A Delsarte–Yudin test of the axes through the matrices of PGL(2, 9) as a ground state of (1 − r²)⁴ on ℝP⁸⁰

N = 720 undirected axes in ℝ⁸¹ act as classical particles. Two at an angle θ have the distance r = sin θ. The energy E sums (1 − r²)⁴ over all 258840 pairs, and E₀ is its minimum. The candidate is the axes through the Möbius maps of the projective line over GF(9), as orthogonal 9×9 matrices on the vectors of zero sum, scaled to unit Frobenius norm.

Bounds are rounded outwards (lower ones down, upper ones up). Unlike other decimals, differences from a bound (also as percentages) use its printed value.

If g⁻¹g′ fixes j points, the inner product of g and g′ is (j − 1)/9. Besides the identity, the group has 324 elements with j = 0, 80 elements with j = 1, 315 elements with j = 2. For axes these inner products are squared.

With t = cos²θ, a pair has f(t) = t⁴. The zonal polynomials of ℝP⁸⁰ are P₁ = (81t − 1)/80, P₂ = (7055t² − 498t + 3)/6560, P₃ = (43877t³ − 7395t² + 255t − 1)/36736, … Decimals are calculated from unrounded values, and then rounded.
t | partners n | f | P₁ | P₂ | P₃
0 | 80 | 0 | −1/80 | 3/6560 | −1/36736
1/81 | 639 | 1/43046721 | 0 | −85/269001 | 3.0041×10⁻⁵
So E/N = ½ Σ n f = 71/9565938. The candidate's structure factors S_k = 1 + Σ n P_k are S₁ = 0, S₂ = 49895/59778, S₃ = 1.0170, so it's a 1-design. Any configuration's S_k are sums of squares, and for h = Σ c_k P_k,
2E/N = 720c₀ − h(1) + Σ n (f − h) + Σ_(k≥1) c_k S_k.
A bound needs h ≤ f and c₁, c₂, … ≥ 0.

Interpolating f at its own 0, 1/81, 1/81 gives Newton coefficients 0, 1/531441, 1/2187, and h = 1.5758×10⁻⁷ + (2.8161×10⁻⁵) P₁ + (1312/3085857) P₂. It proves E₀/N ≥ −0.0001701, and misses the candidate by (c₂S₂)/2 ≈ 0.00018.

With S₁ = 0 the 719 partners have the mean t = 71/6471, so Jensen's inequality suggests a tangent nearby. At t = 1/91, f = 1/68574961 and f′ = 4/753571, so the tangent is h = 2.1784×10⁻⁸ + (320/61039251) P₁. The slack f − h = (1/8281)(t − 1/91)²(3 + 182t + 8281t²) is nonnegative on [0, 1). Hence E₀/N ≥ (720c₀ − h(1))/2 ≈ (720 × 2.1784×10⁻⁸ − 361/68574961)/2, and
0.00000521 ≤ E₀/N ≤ 0.00000743.

These bounds differ by 2.22×10⁻⁶, which is 30% of the upper bound. Of the slack, 79.1% comes from t = 0 and 20.9% from t = 1/81.